Randomly frozen atoms in a harmonic honeycomb lattice: the zero-point energy

Atoms of mass 1 on the infinite honeycomb lattice have one displacement x each. A site has 3 neighbours. A bond costs ½K(x_i − x_j)², with K = 1, and each site has a tether x². Independently, with probability 1/2, each atom is frozen in place.
Bound the quantum ground-state energy per atom, e, with ħ = 1.

Bounds and ranges, including those in percent, are rounded outwards (lower ends down, upper ends up). Gaps and other percentages come from the printed bounds.

Let ξ = 1 or 0 be the factor on an atom's inverse mass, so that ξ_k = ⟨ξᵏ⟩ = 1/2 for every k ≥ 1. With D the force-constant matrix in mass-weighted coordinates, e = ½ tr √D per atom. This is 1.100048 to 1.100049 if every ξ = 1, and 0 if every ξ = 0. It is jointly concave in the ξ's and, as a trace norm, jointly convex in their square roots. By Jensen's inequality, the uniform crystal with ξ = 1/2 gives e ≤ 0.778, and that with ξ = 1/4 = ⟨√ξ⟩² gives e ≥ 0.550. The latter is also the energy of two pure domains, up to rounding.

At most μ₀ = 1/2 mode per atom can have ω > 0. The moments μ_k = tr Dᵏ per atom are sums over closed walks on the atoms. Staying has the weight 5/m, and stepping along a bond −K/m. Using one atom j times brings a factor ξ_j:
μ₁ = 5ξ₁ = 5/2
μ₂ = 25ξ₂ + 3ξ₁² = 53/4
μ₃ = 125ξ₃ + 45ξ₁ξ₂ = 295/4
μ₄ = 625ξ₄ + 300ξ₁ξ₃ + 153ξ₂² + 12ξ₁²ξ₂ = 1709/4
μ₅ = 3125ξ₅ + 1875ξ₁ξ₄ + 1950ξ₂ξ₃ + 150ξ₁²ξ₃ + 150ξ₁ξ₂² = 10225/4

Now 2e sums ω over the modes, and μ_k sums ω²ᵏ. By Hölder's inequality, e ≤ ½√(μ₀μ₁) ≤ 0.5591 and e ≥ ½√(μ₁³/μ₂) ≥ 0.5429. Polynomials that are nonnegative for ω ≥ 0 and have no odd power beyond ω, summed over the modes, do better:
(ω − 2)²(ω − 3)²(ω² + 10ω + 31) = ω⁶ − 32ω⁴ + 583ω² − 1500ω + 1116 ≥ 0, so 3000e ≤ 1116μ₀ + 583μ₁ − 32μ₂ + μ₃, or e ≤ 0.5551.
ω(ω − 2)²(ω − 3)²(31ω³ + 310ω² + 1111ω + 1500) = 31ω⁸ − 842ω⁶ + 8623ω⁴ − 50004ω² + 54000ω ≥ 0, so 108000e ≥ 50004μ₁ − 8623μ₂ + 842μ₃ − 31μ₄, or e ≥ 0.5519.

Such polynomials with n double roots need the moments up to μ_2n, and the best roots are Gauss nodes. The moments are exact, from an expansion in the fluctuations of ξ with the listed number of terms.
n | μ_2n/μ_(2n−1) | terms | e ≥ | e ≤ | gap/upper bound | seconds from n − 1 to n
2 | 5.79 | 134 | 0.55409 | 0.55475 | 0.12% | 0.002
3 | 6.14 | 622 | 0.554623 | 0.554657 | 0.0061% | 0.004
4 | 6.38 | 2650 | 0.554651 | 0.554654 | 0.00054% | 0.006
In all, 0.554651 ≤ e ≤ 0.554654.

The random mixture lies 0.841% to 0.842% above two pure domains. At other probabilities, with n = 8:
probability | μ₁ | μ₂ | e ≥ | e ≤ | excess over domains
0.1 | 4.5 | 24.93 | 0.991753 | 0.991754 | 0.172% to 0.173%
0.25 | 3.75 | 20.4375 | 0.828563 | 0.828564 | 0.427% to 0.428%
0.75 | 1.25 | 6.4375 | 0.278432 | 0.278433 | 1.243% to 1.244%
0.9 | 0.5 | 2.53 | 0.111632 | 0.111633 | 1.479% to 1.481%